# A lower bound from separate bonds, with squares for the couplings between them: two C–C π bonds of cyanoacetylene with its C1–C2–C3 angle at 165°

Cyanoacetylene (C₃HN, SMILES C#CC#N, with its heavy atoms numbered from the left), with its C1–C2–C3 angle set to 165°. It lies in the xy plane. Bond lengths in Å: C1–C2 1.20. We keep 4 electrons in 4 atom-centred combinations of RHF/6-31G orbitals, and freeze the other 22. They are 1 = pz(C1), 2 = pz(C2), 3 = p(C1), 4 = p(C2). Only the Coulomb integrals (pp|qq) and the larger exchange integrals (pq|pq) are kept, and the mean field of the others is included in h.

H = Σ h_pq E_pq + ½ Σ (pq|rs) (E_pq E_rs − δ_qr E_ps), where E_pq = a†_p↑ a_q↑ + a†_p↓ a_q↓. It is defined by these rounded integrals, in units of 10 millihartree, with h_pq = h_qp and (pq|rs) = (qp|rs) = (rs|pq). Any others are zero.
h11 = −161, h22 = −168, h33 = −161, h44 = −169, h12 = −20, h34 = −19
(11|11) = 62, (11|22) = 35, (11|33) = 55, (11|44) = 34, (22|22) = 64, (22|33) = 34, (22|44) = 57, (33|33) = 62, (33|44) = 35, (44|44) = 64
(13|13) = 3, (24|24) = 3

Proved bounds are rounded outwards, the gaps between them come from the printed numbers, and a number after “at most” is rounded up. Means, estimates and other approximate numbers below are rounded one at a time, so a list of them can miss its exact total in the last digit, and one that shows as zero may just be small. The bounds and gains that are used to compare choices come from unrounded coefficients, so a proof with rounded ones can differ from them. Choices that are combined are tuned again together, so their gains do not simply add.

The aim is to bound the lowest energy E of 4 electrons from below, while solving nothing larger than two orbitals. Write E12 for E_pq with p = 1 and q = 2, n1 = E11, T12 = E12 + E21, d1 = n1 (n1 − 1)/2 for double occupation, and |X|² = X†X.

An exchange integral K = (pq|pq) contributes −½ K n_p n_q − 2K S_p·S_q + K P_pq to H, where S_p is the spin in orbital p and P_pq = (E_pq² + E_qp²)/2 moves a pair. Between fragments, count its first term as part of the Coulomb repulsion.

## Choosing the fragments

Keep together pairs of orbitals that form bonds in the Hartree–Fock state, and give each fragment the number of electrons that it has there, rounded:
A: orbitals 1 and 2, joined by h12 = −20, with two electrons
B: orbitals 3 and 4, joined by h34 = −19, with two electrons
Solving each bond in the mean field of the rest gives occupations near m = (1, 1, 1, 1). The potential that these put on each orbital from the other fragments is (87.5, 89.5, 87.5, 89.5). Measure each fragment's excess of electrons Q, and each bond's dipole D, from them:
QA = n1 + n2 − 2, QB = n3 + n4 − 2
DA = (n1 − n2)/2, DB = (n3 − n4)/2

Then, with the mean field's double counting as the constant,
H = −177 + HA + HB + W − 6 S1·S3 + 3 P13 − 6 S2·S4 + 3 P24
HA = −73.5 n1 − 78.5 n2 + 62 d1 + 64 d2 + 35 n1 n2 − 20 T12
HB = −73.5 n3 − 79.5 n4 + 62 d3 + 64 d4 + 35 n3 n4 − 19 T34
W = 44.25 QA QB − QA DB − QB DA + 41 DA DB

## A trial state

Each bond's lowest singlet comes from a 3 × 3 matrix. With the electrons created in the order of their orbitals, up before down, the fragments' states are close to
φA = 34|20⟩ + 50|↑↓⟩ − 50|↓↑⟩ + 37|02⟩, with ⟨HA⟩ ≈ −145.46 and ⟨DA²⟩ ≈ 0.34
φB = 32|20⟩ + 50|↑↓⟩ − 50|↓↑⟩ + 38|02⟩, with ⟨HB⟩ ≈ −144.65 and ⟨DB²⟩ ≈ 0.33
From the unrounded means, their product Φ has an energy of about −467.04. Mixing in a little of what the couplings do to it, in amounts that are tuned numerically with the whole of H, gives
ψ = (1 − 0.31 DA DB) Φ
and summing exactly over its determinants shows that E ≤ −468.64.

## A first bound

Each P_pq − 2 S_p·S_q is at least −1, as its two parts act on different occupations, so the exchange contributes at least −6. W has only cross terms, and since 2xy ≥ −x² − y², it becomes a sum of squares once enough of each Q² and D² is added. What is added is subtracted from that fragment's Hamiltonian. The amounts are tuned numerically. A Q² costs nothing so long as the fragment still prefers its own number of electrons, but a D² costs its mean value, so the tuning keeps those small.

Completing squares exactly, with the last Q eliminated, confirms that
W + 33.2 QA² + 32.7 QB² + 20.6 DA² + 20.6 DB² ≥ 0.
Subtract from each fragment's Hamiltonian all the terms that were added for it to complete squares, and also μQ, with μ = −10, which changes nothing as the Q add up to zero. Its lowest levels with each number of electrons, rounded down, are then these.

| fragment | 0 | 1 | 2 | 3 | 4 |
| --- | --- | --- | --- | --- | --- |
| A | −152.80 | −144.51 | −153.64 | −143.41 | −150.80 |
| B | −150.80 | −143.59 | −152.75 | −143.46 | −150.80 |

Adding the lowest of each gives E ≥ −177 − 6 − 153.64 − 152.75 = −489.39.

The lower bound is at most 20.75 below the upper bound. Evaluating each nonnegative part in ψ shows where that slack lies.

| part | slack |
| --- | --- |
| the bound on the exchange | 6.00 |
| the quadratic form | 11.26 |
| fragment A, above its lowest level | 1.75 |
| fragment B, above its lowest level | 1.73 |
| rounding of the total and of the rows above | 0.01 |

## What to improve

The couplings lower the energy from Φ to ψ by only about 1.60, as they act at second order, while this bound pays for them at first order. The cure is to use squares whose large part gives zero on Φ.

With the best coefficients, better squares would gain this much (computed, not proved).

| better squares for | gain |
| --- | --- |
| the exchange | 4.12 |
| the dipoles | 12.50 |

Treat the exchange and the dipoles. Together they could gain about 17.20.

Besides rounding, two things can make a proof fall short: its tuning leaves safety margins, and it doesn't split a coupling between two fragments if either unrounded part would be under a fifth of it.

## Squares for the exchange

The spin S_p of one orbital in a bond turns the bond's singlet into its triplet. So does the anti-Hermitian spin current S_pq − S_qp, where S_pq = ½ a_p† σ a_q with σ the Pauli matrices. A combination Y of the two annihilates the singlet if, apart from its sign, the current's coefficient is the covalent amplitude divided by the sum of the ionic ones. Rounding that gives
Y1 = S1 − 0.7(S12 − S21)
Y4 = S4 + 0.71(S34 − S43)

For a spin S_r in another fragment, summing over components, |α Y_p + ½ τ S_r|²/α = τ S_p·S_r + α |Y_p|² + (τ²/4α) S_r², and α can grow until an excited level of p's fragment comes down to its ground state. With tuned values, and rounding up,
−6 S1·S3 + 10|Y1|² + 0.9 S3² ≥ 0
−6 S2·S4 + 10|Y4|² + 0.9 S2² ≥ 0

Removing a pair from orbital p, with b_p = a_p↓ a_p↑, either starts from Q > 0 in its fragment or ends at Q < −1. With brackets for the projectors on these, and e_p = 1 − n_p + d_p for an empty orbital, the squares |α b_p [Q > 0] + τ b_q|²/α + |α′ b_p† [Q < −1] + τ b_q†|²/α′ give, after rounding up,
2 P13 + 19 d1 [QA > 0] + 0.22 d3 + 24 e1 [QA < −1] + 0.17 e3 ≥ 0
P13 + 9.3 d3 [QB > 0] + 0.11 d1 + 13 e3 [QB < −1] + 0.08 e1 ≥ 0
P24 + 12 d2 [QA > 0] + 0.09 d4 + 6.3 e2 [QA < −1] + 0.16 e4 ≥ 0
2 P24 + 18 d4 [QB > 0] + 0.23 d2 + 15 e4 [QB < −1] + 0.27 e2 ≥ 0

## Squares for the dispersion

Give half of each product of two dipoles to each of its bonds. The terms of W with a dipole are then Σ D V, where the fields are
VA = −QB + 20.5 DB
VB = −QA + 20.5 DA
D doesn't vanish on a bond's state φ, but the anti-Hermitian current E_pq − E_qp excites φ in nearly the same way. So R = D + y (E_pq − E_qp) nearly annihilates it, when y minimizes the length of Rφ:
RA = DA − 0.35(E12 − E21), with ⟨|RA|²⟩ ≈ 0.001 in φA
RB = DB − 0.35(E34 − E43), with ⟨|RB|²⟩ ≈ 0.004 in φB
The current drops out of the cross term of the square w |R + V/2w|² = w |R|² + D V + V²/4w, because it commutes with V. That replaces D V by −V²/4w, a polarization energy, and subtracts w |R|² from the bond's Hamiltonian. So w can grow until that brings one of the bond's other levels down to φ. Tuning all the coefficients together gives w = 26.1 for A and w = 24.4 for B. What is left of W is its terms with two Q, which we call W′.

## The improved bound

Completing squares exactly, with the last Q eliminated, confirms that
W′ − VA²/104.4 − VB²/97.6 + 23.3 QA² + 23.5 QB² + 4.4 DA² + 4.1 DB² ≥ 0.
Subtract from each fragment's Hamiltonian all the terms that were added for it to complete squares, and also μQ, with μ = −11, which changes nothing as the Q add up to zero. Its lowest levels with each number of electrons, rounded down, are then these.

| fragment | 0 | 1 | 2 | 3 | 4 |
| --- | --- | --- | --- | --- | --- |
| A | −145.85 | −134.77 | −148.06 | −147.36 | −140.54 |
| B | −144.33 | −137.37 | −147.15 | −146.68 | −139.61 |

Adding the lowest of each gives E ≥ −177 − 148.06 − 147.15 = −472.21.

The lower bound is at most 3.57 below the upper bound. Evaluating each nonnegative part in ψ shows where that slack lies.

| part | slack |
| --- | --- |
| the squares for S1·S3 | 0.45 |
| the squares for P13 | 0.10 |
| the squares for S2·S4 | 0.45 |
| the squares for P24 | 0.13 |
| the square with RA | 0.41 |
| the square with RB | 0.56 |
| the quadratic form | 0.06 |
| fragment A, above its lowest level | 0.73 |
| fragment B, above its lowest level | 0.69 |
| rounding of the total and of the rows above | −0.01 |

## Result

So −472.21 ≤ E ≤ −468.64 is proved for this Hamiltonian. The window is 3.57 wide (about 36 millihartree). Diagonalizing in floating point gives E ≈ −469.13, which isn't part of the proof.

# The same method for one Si–H σ bond and one Si–Si π bond of disilene

Disilene (H₄Si₂, SMILES [SiH2]=[SiH2], with its heavy atoms numbered from the left). Bond lengths in Å: Si1–Si2 2.20; Si2–H6 1.47. We keep 4 electrons in 4 atom-centred combinations of RHF/6-31G* orbitals, and freeze the other 28. They are 1 = sp(Si2→H6), 2 = s(H6), 3 = sp(Si1), 4 = sp(Si2). Only the Coulomb integrals (pp|qq) and the larger exchange integrals (pq|pq) are kept, and the mean field of the others is included in h.

H = Σ h_pq E_pq + ½ Σ (pq|rs) (E_pq E_rs − δ_qr E_ps), where E_pq = a†_p↑ a_q↑ + a†_p↓ a_q↓. It is defined by these rounded integrals, in millihartree, with h_pq = h_qp and (pq|rs) = (qp|rs) = (rs|pq). Any others are zero.
h11 = −1199, h22 = −1335, h33 = −889, h44 = −1132, h12 = −297, h13 = −8, h14 = −35, h23 = 25, h24 = −12, h34 = 72
(11|11) = 472, (11|22) = 395, (11|33) = 201, (11|44) = 357, (22|22) = 796, (22|33) = 163, (22|44) = 269, (33|33) = 387, (33|44) = 208, (44|44) = 387
(14|14) = 37

The aim is to bound the lowest energy E of 4 electrons from below, while solving nothing larger than two orbitals.

## Choosing the fragments

Keep together pairs of orbitals that form bonds in the Hartree–Fock state, and give each fragment the number of electrons that it has there, rounded:
A: orbitals 1 and 2, joined by h12 = −297, with two electrons
B: orbitals 3 and 4, joined by h34 = 72, with two electrons
Solving each bond in the mean field of the rest gives occupations near m = (0.9, 1.1, 1, 1). The potential that these put on each orbital from the other fragments is (539.5, 432, 360.2, 600.55). Measure each fragment's excess of electrons Q, and each bond's dipole D, from them:
QA = n1 + n2 − 2, QB = n3 + n4 − 2
DA = (n1 − n2)/2 + 0.1, DB = (n3 − n4)/2

Then, with the mean field's double counting as the constant,
H = −960.75 + HA + HB + W − 8 T13 − 35 T14 + 25 T23 − 12 T24 − 74 S1·S4 + 37 P14
HA = −659.5 n1 − 903 n2 + 472 d1 + 796 d2 + 395 n1 n2 − 297 T12
HB = −528.8 n3 − 531.45 n4 + 387 d3 + 387 d4 + 208 n3 n4 + 72 T34
W = 242.875 QA QB − 121.75 QA DB + 53.75 QB DA − 31.5 DA DB

## A trial state

Each bond's lowest singlet comes from a 3 × 3 matrix. With the electrons created in the order of their orbitals, up before down, the fragments' states are close to
φA = 37|20⟩ + 50|↑↓⟩ − 50|↓↑⟩ + 46|02⟩, with ⟨HA⟩ ≈ −1657.6 and ⟨DA²⟩ ≈ 0.40
φB = −28|20⟩ + 50|↑↓⟩ − 50|↓↑⟩ − 28|02⟩, with ⟨HB⟩ ≈ −932.3 and ⟨DB²⟩ ≈ 0.24
From the unrounded means, their product Φ has an energy of about −3550.6. Mixing in a little of what the couplings do to it, in amounts that are tuned numerically with the whole of H, gives
ψ = (1 − 0.02 E23 − 0.03 E32 + 0.07 E41 + 0.03 E42) Φ
and summing exactly over its determinants shows that E ≤ −3552.0.

## A first bound

Each T lies between −2 and 2, so the hops between fragments contribute at least −160. Each P_pq − 2 S_p·S_q is at least −1, as its two parts act on different occupations, so the exchange contributes at least −37.

Completing squares exactly, with the last Q eliminated, confirms that
W + 361 QA² + 155 QB² + 21 DA² + 40 DB² ≥ 0.
Subtract from each fragment's Hamiltonian all the terms that were added for it to complete squares, and also μQ, with μ = −103, which changes nothing as the Q add up to zero. Its lowest levels with each number of electrons, rounded down, are then these.

| fragment | 0 | 1 | 2 | 3 | 4 |
| --- | --- | --- | --- | --- | --- |
| A | −1650.3 | −1571.0 | −1666.1 | −1483.3 | −1515.3 |
| B | −826.0 | −870.2 | −942.7 | −921.4 | −928.5 |

Adding the lowest of each gives E ≥ −960.75 − 160 − 37 − 1666.1 − 942.7 = −3766.55.

The lower bound is at most 214.6 below the upper bound.

| part | slack |
| --- | --- |
| the bound on the hops | 157.5 |
| the bound on the exchange | 37.0 |
| the quadratic form | 18.7 |
| fragment A, above its lowest level | 0.4 |
| fragment B, above its lowest level | 1.0 |

## What to improve

The couplings lower the energy from Φ to ψ by only about 1.4, as they act at second order, while this bound pays for them at first order.

For the hops, it may help to use each bond's bonding and antibonding orbitals, which are nearly full and nearly empty unless the bond is stretched. Name them after the bond, with a star for antibonding. Before normalizing, simple ones are
A = (1, 1) and A* = (1, −1) on orbitals 1 and 2, with ⟨nA*⟩ ≈ 0.02 in φA
B = (1, −1) and B* = (1, 1) on orbitals 3 and 4, with ⟨nB*⟩ ≈ 0.15 in φB
Between the normalized orbitals, the hops are
32 T(A, B) − 15 T(A, B*) − 5 T(A*, B) − 28 T(A*, B*)

With the best coefficients, better squares would gain this much (computed, not proved).

| better squares for | gain |
| --- | --- |
| the hops as they stand | 91.0 |
| the hops in terms of bonding and antibonding orbitals | 144.9 |
| the exchange | 32.1 |
| the dipoles | 18.0 |

Combined with the exchange and the dipoles, the two ways of treating the hops would gain about 154.5 and 195.8 in all, when tuned together. Treat the hops in terms of bonding and antibonding orbitals, the exchange and the dipoles.

## Squares for the hops that Pauli's principle blocks

A hop τ T between two nearly full orbitals p and q can hardly act. Summing over spin, |α a_p† − τ a_q†|²/α = τ T_pq + α (2 − n_p) + (τ²/α)(2 − n_q), in which both new terms nearly vanish on Φ. Between two nearly empty orbitals, use |α a_p + τ a_q|²/α in the same way. With α tuned, and rounding up,
32 T(A, B) + 62.5(2 − nA) + 16.4(2 − nB) ≥ 0
−28 T(A*, B*) + 58 nA* + 13.6 nB* ≥ 0

Bond B doesn't fit that premise well: 2 − nB and nB* both have a mean of about 0.15 in Φ, so its terms don't nearly vanish, and its squares, though still valid, can leave more slack.

## Squares for the charge transfer

Let [Q > 0] and [Q < 0] project on too many and too few electrons in the fragment of orbital p. Removing an electron from p either starts from Q > 0 or ends at Q < 0, so, summing over spin,
|α a_p [Q > 0] + τ a_q|²/α + |α′ a_p† [Q < 0] − τ a_q†|²/α′ = τ T_pq + α n_p [Q > 0] + (τ²/α) n_q + α′ (2 − n_p) [Q < 0] + (τ²/α′)(2 − n_q).
The terms with α and α′ act only on ionized fragments, whose levels have room to come down. A hop's coefficient can be split into a part τ for each of its ends, to use the room in both fragments. With tuned values, and rounding up,
−11.5 T(A, B*) + 61 nA [QA > 0] + 2.2 nB* + 135(2 − nA) [QA < 0] + (2 − nB*) ≥ 0
−3.5 T(A, B*) + 40 nB* [QB > 0] + 0.4 nA + 8(2 − nB*) [QB < 0] + 1.6(2 − nA) ≥ 0
−T(A*, B) + 18 nA* [QA > 0] + 0.1 nB + 3.9(2 − nA*) [QA < 0] + 0.3(2 − nB) ≥ 0
−4 T(A*, B) + 6.1 nB [QB > 0] + 2.7 nA* + 60(2 − nB) [QB < 0] + 0.3(2 − nA*) ≥ 0

## Squares for the exchange

The spin S_p of one orbital in a bond turns the bond's singlet into its triplet. So does the anti-Hermitian spin current S_pq − S_qp, where S_pq = ½ a_p† σ a_q with σ the Pauli matrices. A combination Y of the two annihilates the singlet if, apart from its sign, the current's coefficient is the covalent amplitude divided by the sum of the ionic ones. Rounding that gives
Y1 = S1 − 0.6(S12 − S21)

With tuned values, and rounding up,
−74 S1·S4 + 275|Y1|² + 5 S4² ≥ 0

Removing a pair from orbital p, with b_p = a_p↓ a_p↑, either starts from Q > 0 in its fragment or ends at Q < −1. With brackets for the projectors on these, and e_p = 1 − n_p + d_p for an empty orbital, the squares |α b_p [Q > 0] + τ b_q|²/α + |α′ b_p† [Q < −1] + τ b_q†|²/α′ give
37 P14 + 190 d1 [QA > 0] + 7.3 d4 + 213 e1 [QA < −1] + 6.5 e4 ≥ 0

## Squares for the dispersion

The terms of W with a dipole are then Σ D V, where the fields are
VA = 53.75 QB − 15.75 DB
VB = −121.75 QA − 15.75 DA
D doesn't vanish on a bond's state φ, but the anti-Hermitian current E_pq − E_qp excites φ in nearly the same way. So R = D + y (E_pq − E_qp) nearly annihilates it, when y minimizes the length of Rφ:
RA = DA − 0.41(E12 − E21), with ⟨|RA|²⟩ ≈ 0.000 in φA
RB = DB + 0.28(E34 − E43), with ⟨|RB|²⟩ ≈ 0.000 in φB
Tuning all the coefficients together gives w = 69 for A and w = 105 for B.

## The improved bound

Completing squares exactly, with the last Q eliminated, confirms that
W′ − VA²/276 − VB²/420 + 199 QA² + 117 QB² + 2 DA² + 3 DB² ≥ 0.
Subtract from each fragment's Hamiltonian all the terms that were added for it to complete squares, and also μQ, with μ = −116, which changes nothing as the Q add up to zero. Its lowest levels with each number of electrons, rounded down, are then these.

| fragment | 0 | 1 | 2 | 3 | 4 |
| --- | --- | --- | --- | --- | --- |
| A | −1648.4 | −1660.1 | −1664.6 | −1659.1 | −1312.0 |
| B | −877.9 | −940.9 | −945.9 | −941.5 | −881.8 |

Adding the lowest of each gives E ≥ −960.75 − 1664.6 − 945.9 = −3571.25.

The lower bound is at most 19.3 below the upper bound.

| part | slack |
| --- | --- |
| the squares for T(A, B) | 3.4 |
| the squares for T(A, B*) | 1.7 |
| the squares for T(A*, B) | 0.8 |
| the squares for T(A*, B*) | 3.4 |
| the squares for S1·S4 | 3.0 |
| the squares for P14 | 1.7 |
| the square with RA | 0.3 |
| the square with RB | 0.3 |
| the quadratic form | 1.1 |
| fragment A, above its lowest level | 2.1 |
| fragment B, above its lowest level | 1.6 |
| rounding of the total and of the rows above | −0.1 |

## Result

So, rounding outwards, −3571.3 ≤ E ≤ −3552.0 is proved for this Hamiltonian. The window is 19.3 millihartree wide. Diagonalizing in floating point gives E ≈ −3553.0, which isn't part of the proof.

# The same method for 6 electrons in 5 orbitals of 2-azabutadiene with its C1–C2–N–C4 dihedral at 150°

2-azabutadiene (C₃H₅N, SMILES C=CN=C, with its heavy atoms numbered from the left), turned about its C2–N bond so that the dihedral C1–C2–N–C4 is 150° (from 52°). Bond lengths in Å: C1–C2 1.33; C2–N 1.37. We keep 6 electrons in 5 atom-centred combinations of RHF/6-31G orbitals, and freeze the other 24. They are 1 = sp(C2→N), 2 = sp(N→C2), 3 = sp(N), 4 = p(C1), 5 = p(C2). Only the Coulomb integrals (pp|qq) and the larger exchange integrals (pq|pq) are kept, and the mean field of the others is included in h. Off-diagonal elements of h that are smaller than 20 millihartree are dropped.

H = Σ h_pq E_pq + ½ Σ (pq|rs) (E_pq E_rs − δ_qr E_ps), where E_pq = a†_p↑ a_q↑ + a†_p↓ a_q↓. It is defined by these rounded integrals, in units of 10 millihartree, with h_pq = h_qp and (pq|rs) = (qp|rs) = (rs|pq). Any others are zero.
h11 = −262, h22 = −314, h33 = −281, h44 = −168, h55 = −227, h12 = −55, h13 = −9, h23 = −8, h35 = −6, h45 = −16
(11|11) = 81, (11|22) = 55, (11|33) = 38, (11|44) = 32, (11|55) = 61, (22|22) = 98, (22|33) = 66, (22|44) = 24, (22|55) = 40, (33|33) = 75, (33|44) = 22, (33|55) = 31, (44|44) = 59, (44|55) = 33, (55|55) = 61
(15|15) = 7, (23|23) = 5

The aim is to bound the lowest energy E of 6 electrons from below, while solving nothing larger than two orbitals.

## Choosing the fragments

Keep together pairs of orbitals that form bonds in the Hartree–Fock state, and give each fragment the number of electrons that it has there, rounded:
A: orbitals 1 and 2, joined by h12 = −55, with two electrons
B: orbital 3, with two electrons
C: orbitals 4 and 5, joined by h45 = −16, with two electrons
Solving each bond in the mean field of the rest gives occupations near m = (0.9, 1.1, 2, 1, 1). The potential that these put on each orbital from the other fragments is (165.5, 191, 157.05, 99.2, 157.75). Measure each fragment's excess of electrons Q, and each bond's dipole D, from them:
QA = n1 + n2 − 2, QB = n3 − 2, QC = n4 + n5 − 2
DA = (n1 − n2)/2 + 0.1, DC = (n4 − n5)/2

Then, with the mean field's double counting as the constant,
H = −465.05 + HA + HB + HC + W − 9 T13 − 8 T23 − 6 T35 − 14 S1·S5 + 7 P15 − 10 S2·S3 + 5 P23
HA = −96.5 n1 − 123 n2 + 81 d1 + 98 d2 + 55 n1 n2 − 55 T12
HB = −123.95 n3 + 75 d3
HC = −68.8 n4 − 69.25 n5 + 59 d4 + 61 d5 + 33 n4 n5 − 16 T45
W = 50.75 QA QB + 38.375 QA QC − 20.75 QA DC + 26.5 QB QC − 25.5 QB DA − 9 QB DC + 12.75 QC DA − 9.5 DA DC

## A trial state

Each bond's lowest singlet comes from a 3 × 3 matrix. With the electrons created in the order of their orbitals, up before down, the fragments' states are close to
φA = 37|20⟩ + 50|↑↓⟩ − 50|↓↑⟩ + 49|02⟩, with ⟨HA⟩ ≈ −259.66 and ⟨DA²⟩ ≈ 0.42
φB = |2⟩, with ⟨HB⟩ ≈ −172.90
φC = 33|20⟩ + 50|↑↓⟩ − 50|↓↑⟩ + 33|02⟩, with ⟨HC⟩ ≈ −126.28 and ⟨DC²⟩ ≈ 0.30
From the unrounded means, their product Φ has an energy of about −1023.89. Mixing in a little of what the couplings do to it, in amounts that are tuned numerically with the whole of H, gives
ψ = (1 + 0.05 DA DC + 0.03 E13 − 0.02 E43 + 0.09 E53) Φ
and summing exactly over its determinants shows that E ≤ −1024.69.

## A first bound

Each T lies between −2 and 2, so the hops between fragments contribute at least −46. Each P_pq − 2 S_p·S_q is at least −1, as its two parts act on different occupations, so the exchange contributes at least −12.

Completing squares exactly, with the last Q eliminated, confirms that
W + 59.1 QA² + 39.9 QB² + 29 QC² + 14.4 DA² + 9.1 DC² ≥ 0.
Subtract from each fragment's Hamiltonian all the terms that were added for it to complete squares, and also μQ, with μ = −6, which changes nothing as the Q add up to zero. Its lowest levels with each number of electrons, rounded down, are then these.

| fragment | 0 | 1 | 2 | 3 | 4 |
| --- | --- | --- | --- | --- | --- |
| A | −248.55 | −234.85 | −265.92 | −241.70 | −264.55 |
| B | −171.60 | −169.85 | −172.90 | none | none |
| C | −128.00 | −122.31 | −129.34 | −122.37 | −128.10 |

Adding the lowest of each gives E ≥ −465.05 − 46 − 12 − 265.92 − 172.9 − 129.34 = −1091.21.

The lower bound is at most 66.52 below the upper bound.

| part | slack |
| --- | --- |
| the bound on the hops | 44.59 |
| the bound on the exchange | 12.00 |
| the quadratic form | 9.16 |
| fragment A, above its lowest level | 0.33 |
| fragment B, above its lowest level | 0.04 |
| fragment C, above its lowest level | 0.40 |

## What to improve

The couplings lower the energy from Φ to ψ by only about 0.80, as they act at second order, while this bound pays for them at first order.

For the hops, it may help to use each bond's bonding and antibonding orbitals, which are nearly full and nearly empty unless the bond is stretched. Before normalizing, simple ones are
A = (1, 1) and A* = (1, −1) on orbitals 1 and 2, with ⟨nA*⟩ ≈ 0.02 in φA
C = (1, 1) and C* = (1, −1) on orbitals 4 and 5, with ⟨nC*⟩ ≈ 0.08 in φC
Between the normalized orbitals, the hops are
−(17/√2) T(A, 3) − (1/√2) T(A*, 3) − (6/√2) T(3, C) + (6/√2) T(3, C*)

With the best coefficients, better squares would gain this much (computed, not proved).

| better squares for | gain |
| --- | --- |
| the hops as they stand | 30.00 |
| the hops in terms of bonding and antibonding orbitals | 40.76 |
| the exchange | 10.33 |
| the dipoles | 8.92 |

Combined with the exchange and the dipoles, the two ways of treating the hops would gain about 53.58 and 63.40 in all, when tuned together. Treat the hops in terms of bonding and antibonding orbitals, the exchange and the dipoles.

## Squares for the hops that Pauli's principle blocks

With α tuned, and rounding up,
−(17/√2) T(A, 3) + 13.7(2 − nA) + 10.55(2 − n3) ≥ 0
−(6/√2) T(3, C) + 5.07(2 − n3) + 3.56(2 − nC) ≥ 0

## Squares for the charge transfer

With tuned values, and rounding up,
−(1/√2) T(A*, 3) + 6.9 nA* [QA > 0] + 0.08 n3 + 5.7(2 − nA*) [QA < 0] + 0.09(2 − n3) ≥ 0
(4/√2) T(3, C*) + 14(2 − n3) [QB < 0] + 0.58(2 − nC*) ≥ 0
(2/√2) T(3, C*) + 7.4 nC* [QC > 0] + 0.28 n3 + 15(2 − nC*) [QC < 0] + 0.14(2 − n3) ≥ 0

## Squares for the exchange

The spin S_p of one orbital in a bond turns the bond's singlet into its triplet. So does the anti-Hermitian spin current S_pq − S_qp, where S_pq = ½ a_p† σ a_q with σ the Pauli matrices. A combination Y of the two annihilates the singlet if, apart from its sign, the current's coefficient is the covalent amplitude divided by the sum of the ionic ones. Rounding that gives
Y1 = S1 − 0.58(S12 − S21)
Y2 = S2 + 0.58(S12 − S21)

The spin of a filled or empty orbital gives zero on Φ as it is, so there Y_p = S_p. With tuned values, and rounding up,
−14 S1·S5 + 49|Y1|² + S5² ≥ 0
−10 S2·S3 + 8.98|Y2|² + 2.79 S3² ≥ 0

Removing a pair from orbital p, with b_p = a_p↓ a_p↑, either starts from Q > 0 in its fragment or ends at Q < −1. With brackets for the projectors on these, and e_p = 1 − n_p + d_p for an empty orbital, the squares |α b_p [Q > 0] + τ b_q|²/α + |α′ b_p† [Q < −1] + τ b_q†|²/α′ give
7 P15 + 30.5 d1 [QA > 0] + 1.61 d5 + 99 e1 [QA < −1] + 0.5 e5 ≥ 0
5 P23 + 29 e3 [QB < −1] + 0.87 e2 ≥ 0

## Squares for the dispersion

The terms of W with a dipole are then Σ D V, where the fields are
VA = −25.5 QB + 12.75 QC − 4.75 DC
VC = −20.75 QA − 9 QB − 4.75 DA
D doesn't vanish on a bond's state φ, but the anti-Hermitian current E_pq − E_qp excites φ in nearly the same way. So R = D + y (E_pq − E_qp) nearly annihilates it, when y minimizes the length of Rφ:
RA = DA − 0.42(E12 − E21), with ⟨|RA|²⟩ ≈ 0.001 in φA
RC = DC − 0.33(E45 − E54), with ⟨|RC|²⟩ ≈ 0.000 in φC
Tuning all the coefficients together gives w = 45.7 for A and w = 30.6 for C.

## The improved bound

Completing squares exactly, with the last Q eliminated, confirms that
W′ − VA²/182.8 − VC²/122.4 + 33.4 QA² + 24.3 QB² + 13.7 QC² + 0.4 DA² + 0.7 DC² ≥ 0.
Subtract from each fragment's Hamiltonian all the terms that were added for it to complete squares, and also μQ, with μ = 7, which changes nothing as the Q add up to zero. Its lowest levels with each number of electrons, rounded down, are then these.

| fragment | 0 | 1 | 2 | 3 | 4 |
| --- | --- | --- | --- | --- | --- |
| A | −258.74 | −231.58 | −260.39 | −259.33 | −232.37 |
| B | −171.90 | −173.56 | −173.62 | none | none |
| C | −79.58 | −128.14 | −128.76 | −128.08 | −109.31 |

Adding the lowest of each gives E ≥ −465.05 − 260.39 − 173.62 − 128.76 = −1027.82.

The lower bound is at most 3.13 below the upper bound.

| part | slack |
| --- | --- |
| the squares for T(A, 3) | 0.33 |
| the squares for T(A*, 3) | 0.10 |
| the squares for T(3, C) | 0.32 |
| the squares for T(3, C*) | 0.68 |
| the squares for S1·S5 | 0.53 |
| the squares for P15 | 0.34 |
| the squares for S2·S3 | 0.03 |
| the squares for P23 | 0.14 |
| the square with RA | 0.13 |
| the square with RC | 0.04 |
| the quadratic form | 0.30 |
| fragment A, above its lowest level | 0.15 |
| fragment B, above its lowest level | 0.00 |
| fragment C, above its lowest level | 0.03 |
| rounding of the total and of the rows above | 0.01 |

## Result

So −1027.82 ≤ E ≤ −1024.69 is proved for this Hamiltonian. The window is 3.13 wide (about 31 millihartree). Diagonalizing in floating point gives E ≈ −1024.96, which isn't part of the proof.